Zero-point energy of HNF with the exact kinetic energy

In HNF, let ρ₁ and ρ₂ be the vectors from the central N to H and F, in units of 1.034 and 1.372 Å, and θ the angle between them. Put uᵢ = 1/|ρᵢ|, zᵢ = 1 − uᵢ and d = cos θ + 0.178. With the commonest isotopes and the centre of mass removed, in cm⁻¹,

H = −15.64∇₁² − 0.4714∇₂² − (1.061∇₁ + 0.7997∇₂)² + V₁ + V₂ + (15.64u₁² + 0.4714u₂²)(1980d² + 50d³) + W,
V₁ = 160000z₁² − 29000z₁³ + 20000z₁⁶,
V₂ = 259000z₂² − 275000z₂³ + 6000000z₂⁶,
W = 4600z₁z₂ + 1600z₁u₁d − 48000z₂u₁d.

The potential was fitted to B3LYP/def2-TZVPP gradients near equilibrium, except for the sixth powers, which were added to keep each Vᵢ above most of its quadratic term. The rounded numbers define H. Bound the lowest of its levels E₀ ≤ E₁ ≤ … with zero angular momentum. All claims are about this model, not about experiment.

Bounds, including any figure marked "at least", are rounded outwards (lower ones down, upper ones up), and the coefficients of inequalities in the safe direction. Gaps and percentages come from the printed bounds.

Three steps lead to a solvable operator below H. The term with the sum of gradients is the central N atom's kinetic energy, which is nonnegative and is dropped. By Sturm's theorem V₁ ≥ 144000z₁² and V₂ ≥ 212000z₂². And completing squares, 4600z₁z₂ ≥ −870z₁² − 6090z₂², 1600z₁u₁d ≥ −147z₁² − 280·15.64u₁²d² and −48000z₂u₁d ≥ −132000z₂² − 280·15.64u₁²d²; the bend on the other bond is lowered by the same 560d², to match.

At zero angular momentum ψ depends only on the lengths ρᵢ and on c = cos θ, and on ρ₁ρ₂ψ each −∇ᵢ² acts as −∂²/∂ρᵢ² + uᵢ²L², with L² = −∂_c(1 − c²)∂_c. What is left therefore separates, since both bonds see the same angular operator L² + 1420d² + 50d³. Its lowest levels λ are at least 36.29 and 109.3, as found in Legendre polynomials with the potential among high degrees replaced by its minimum.

Each bond is then a Kratzer problem k(−∂²/∂ρ² + λu²) + Dz², with levels D(1 − g/n²) for g = D/k and n = v + ½ + √(g + λ + ¼), v = 0, 1, …. For N–H, k = 15.64 and D = 144000 − 870 − 147 = 142983, so g ≈ 9142.14 and the lowest has n − √g ≈ 0.690889 and an energy of at least 2044.14. For N–F, k = 0.4714 and D = 212000 − 6090 − 132000 = 73910, so g ≈ 156788 and the lowest has n − √g ≈ 0.546138 and an energy of at least 203.46. Adding the two bonds' energies at the same λ, for quanta (v₁, v₂, angular), gives E₀ ≥ 2247.6 from (0, 0, 0), E₁ ≥ 2617.97 from (0, 1, 0), E₂ ≥ 2985.56 from (0, 2, 0) and E₃ ≥ 3350.39 from (0, 3, 0) (100 ms).

That bound on E₀ is 602 under the best upper bound below, or 21% of E₀. In the best trial state below (uncertified), the central atom's kinetic energy accounts for 223 of it, the lowered stretching curves for 128 and the cross terms for 224; the other 27 is gained by relaxing the state.

Temple's inequality needs a bound on E₁ above E₀ ≈ 2849.5, and 2617.97 is below it. Call the separable operator H₀. The levels of H₀ + t(H − H₀) rise with t, so a lower bound at one t holds at all larger t, and for H. If at some t a level's Ritz value is under the known bound on the next, Lehmann's method bounds that level and all lower ones from below. Starting from the separable state (0, 3, 0), with 520 functions (30 s):

t | known | Ritz value of the level beneath, at this t | new bounds
0.16 | E₃ ≥ 3350.39 | 3306.4 | E₂ ≥ 3306.3
0.5 | E₂ ≥ 3306.3 | 3261.0 | E₁ ≥ 3261

Now take ρ₁^98.6 exp(−98ρ₁) ρ₂^483.8 exp(−483ρ₂) (1 − cos θ)^24(1 + cos θ)^17 times a polynomial in ρ₁, ρ₂ and cos θ. All integrals are rational multiples of its norm (4.1 s). The Ritz energy ε is an upper bound, and with E₁ ≥ 3261 and the variance σ², Temple's lower bound is ε − σ²/(3261 − ε), provided that the denominator is positive.

degree | functions | ε | σ² | Temple's bound | gap/E₀
0 | 1 | 2887 | 92030 | 2640 | 8.7%
2 | 10 | 2852 | 10530 | 2826 | 0.91%
4 | 35 | 2849.8 | 1158 | 2846.9 | 0.10%
6 | 84 | 2849.56 | 149.7 | 2849.19 | 0.013%
8 | 165 | 2849.545 | 24.28 | 2849.485 | 0.0021%
10 | 286 | 2849.543 | 4.733 | 2849.531 | 0.00042%

So 2849.531 ≤ E₀ ≤ 2849.543 for HNF. The harmonic frequencies of this H are 3277.8, 1469.2 and 1034.1, and half their sum, 2890.55, is too high by at least 40. The best state has ⟨z₁⟩ = 0.0157, ⟨z₂⟩ = 0.00378 and ⟨d⟩ = 0.00085, uncertified.

Gaps and ratios use the printed bounds unless stated. Intermediate decimals and uncertified values are each rounded from full precision, but the half sum and the gain from relaxing use the printed ones. The final lower bound is the row of degree 10.